Lehmann's bounds on three ¹Σ⁺ levels of FH⁸⁺ at R = 1.25 bohr

Two electrons move in the continuum around fixed nuclei: F and H are a distance R apart, where R = 1.25. In atomic units Ĥ = h₁ + h₂ + 1/r₁₂, with h = −∇²/2 − 9/r_F − 1/r_H. Energies omit the nuclear repulsion, 9/1.25 = 7.2. The point group is C∞v, of whose rotations about the z axis only multiples of 45° are used to sort the states. In the sector ¹Σ⁺ (totally symmetric), the levels are E₀ ≤ E₁ ≤ …, with each multiplet counted once. Enclose the lowest few together.

Energy bounds are rounded outwards (lower ones and ρ down, upper ones up), and certified gaps are rounded up. Heights above E₀ and their percentages come from the printed bounds.

The states of h below −2.6 are counted by the eigenvalues above 1 of its Birman–Schwinger kernel. Expanding that in 1300 Sturmians, with a bound on the rest, shows that eigenvalue number 31 is at most 0.907, so there are only 30: 10×σ + 6×π + 3×δ + φ. Gaussian orbitals |i⟩ approximate those, and 5×σ + 3×π + δ more allow for correlation. Bounds on their residuals prove h ≥ Σ eᵢ|i⟩⟨i| − 2.6(1 − P), where P projects on all 43. These are the main ones used below, with their radius about the centre of charge, their mean inverse distance from each kind of centre (which shows where they sit) and their e:

orbital | √⟨r²⟩ | ⟨1/r_F⟩ | ⟨1/r_H⟩ | e
1σ | 0.229 | 9.00 | 0.80 | −41.308
2σ | 0.612 | 2.21 | 1.10 | −11.198
3σ | 0.739 | 2.27 | 0.62 | −10.749
4σ | 1.2 | 1.07 | 1.79 | −6.068
5σ | 1.4 | 1.02 | 0.68 | −5.165
6σ | 1.6 | 1.02 | 0.44 | −4.941
7σ | 1.9 | 0.70 | 0.88 | −3.332

Without repulsion a configuration has its bare energy, the sum of its e. A state with an electron outside P is only known to lie above −41.308 − 2.6 = −43.908, a ceiling on every bound from these orbitals. Bazley's projection restores part of the repulsion: by Cauchy–Schwarz, 1/r₁₂ is at least the operator that is (Q r₁₂ Q)⁻¹ on a set Q of configurations and 0 elsewhere, so that replacement lowers every level.

Alone in Q, a configuration is lifted by 1/⟨r₁₂⟩, which is less than its true ⟨1/r₁₂⟩, while the others stay at their bare energies. The lowest few are:

sector | configuration | bare | ⟨r₁₂⟩ | bare + 1/⟨r₁₂⟩ | ⟨1/r₁₂⟩
¹Σ⁺ | (1σ)² | −41.308 − 41.308 = −82.616 | 0.2430 | −78.50 | 5.63
¹Σ⁺ | 1σ 2σ | −41.308 − 11.198 = −52.506 | 0.6281 | −50.91 | 2.19
¹Σ⁺ | 1σ 3σ | −41.308 − 10.749 = −52.057 | 0.6323 | −50.48 | 2.21
¹Σ⁺ | 1σ 4σ | −41.308 − 6.068 = −47.376 | 1.243 | −46.57 | 1.07
¹Σ⁺ | 1σ 5σ | −41.308 − 5.165 = −46.473 | 1.298 | −45.70 | 1.00
¹Σ⁺ | 1σ 6σ | −41.308 − 4.941 = −46.249 | 1.410 | −45.54 | 1.00
¹Σ⁺ | 1σ 7σ | −41.308 − 3.332 = −44.640 | 1.804 | −44.09 | 0.700

That projection supplies a ρ ≤ Eₙ. Take the lowest n Ritz functions ψ of K correlated Gaussians, with upper bounds λ and residuals r = (Ĥ − λ)ψ. If their matrix of (Ĥ − x)(Ĥ − ρ) has k negative eigenvalues, then at least k levels lie between x and ρ, so Eₙ₋ₖ > x. That is Lehmann's bound. Even with half its kinetic energy, h is certified to stay above −84. So with T the electrons' kinetic energy and any s > 0, Ĥ + c ≥ (T + s)/2 for c = 168 + s/2. Dividing the product by Ĥ + c gives a weighted bound, in which (ρ + c)μ takes the place of ‖r‖² when x is near λ, for a certified μ ≥ 2⟨r|(T + s)⁻¹|r⟩. For comparison, "one by one" estimates the gap from applying that to single functions from the top down, each taking as its ρ the better of the result for the level above and Bazley's bound on it.

¹Σ⁺ has 15·16/2 (σ⊗σ) + 9·10/2 (π⊗π) + 4·5/2 (δ⊗δ) + 1·2/2 (φ⊗φ) = 176 configurations. With Q made from the lowest orbitals:

orbitals | size of Q | E₀ ≥ | E₁ ≥ | E₂ ≥ | E₃ ≥
1 | 1 | −78.502 | −52.506 | −52.057 | −47.376
2 | 3 | −78.447 | −52.057 | −50.888 | −47.376
4 | 4 | −78.438 | −52.057 | −50.881 | −47.376
5 | 7 | −78.371 | −50.896 | −50.395 | −47.376
8 | 13 | −78.361 | −50.848 | −50.382 | −46.520
13 | 22 | −78.347 | −50.815 | −50.381 | −46.520
18 | 47 | −78.327 | −50.798 | −50.312 | −46.479
30 | 83 | −78.316 | −50.790 | −50.291 | −46.479
35 | 126 | −78.148 | −50.670 | −50.158 | −46.403
43 | 176 | −77.511 | −50.530 | −50.020 | −46.364

Take n = 3, ρ = −46.37, s = 50 and c = 193. In brackets is each Ritz value's gap to its weighted lower bound, with both rounded outwards:

K | λ₀ | λ₁ | λ₂ | seconds
12 | −76.998 (5.313) | −49.970 (28.718) | −49.383 (26.010) | 0.6
24 | −77.088 (0.562) | −50.401 (4.557) | −49.894 (3.712) | 1.3
48 | −77.129 (0.029) | −50.456 (0.426) | −49.947 (0.390) | 3.0
96 | −77.1318 (0.0023) | −50.463 (0.046) | −49.951 (0.043) | 7.4
192 | −77.13203 (0.00024) | −50.4639 (0.0064) | −49.9522 (0.0073) | 21
384 | −77.132053 (0.000032) | −50.46406 (0.00095) | −49.9523 (0.0011) | 78

At K = 384, the certified gaps compare with the estimates from the matrix's diagonal alone:

level | ‖r‖²/(ρ − λ) | unweighted gap | μ(ρ + c)/(ρ − λ) | weighted gap | one by one
E₀ | 33.8/30.762053 ≈ 1.1 | 1.2 | 6.23×10⁻⁶·146.63/30.762053 ≈ 3.0×10⁻⁵ | 0.000032 | 3.3×10⁻⁵
E₁ | 34.0/4.09406 ≈ 8.3 | 9.6 | 2.61×10⁻⁵·146.63/4.09406 ≈ 0.00093 | 0.00095 | 0.0073
E₂ | 36.0/3.5823 ≈ 10 | 8.8 | 2.47×10⁻⁵·146.63/3.5823 ≈ 0.0010 | 0.0011 | 0.0010

level | leading configurations (uncertified) | best enclosure | height above E₀
E₀ | (1σ)² over 99% | [−77.132085, −77.132053] | —
E₁ | 1σ 2σ 94% | [−50.46501, −50.46406] | [26.667043, 26.668025] (±0.0018%)
E₂ | 1σ 3σ 94% | [−49.9534, −49.9523] | [27.178653, 27.179785] (±0.0021%)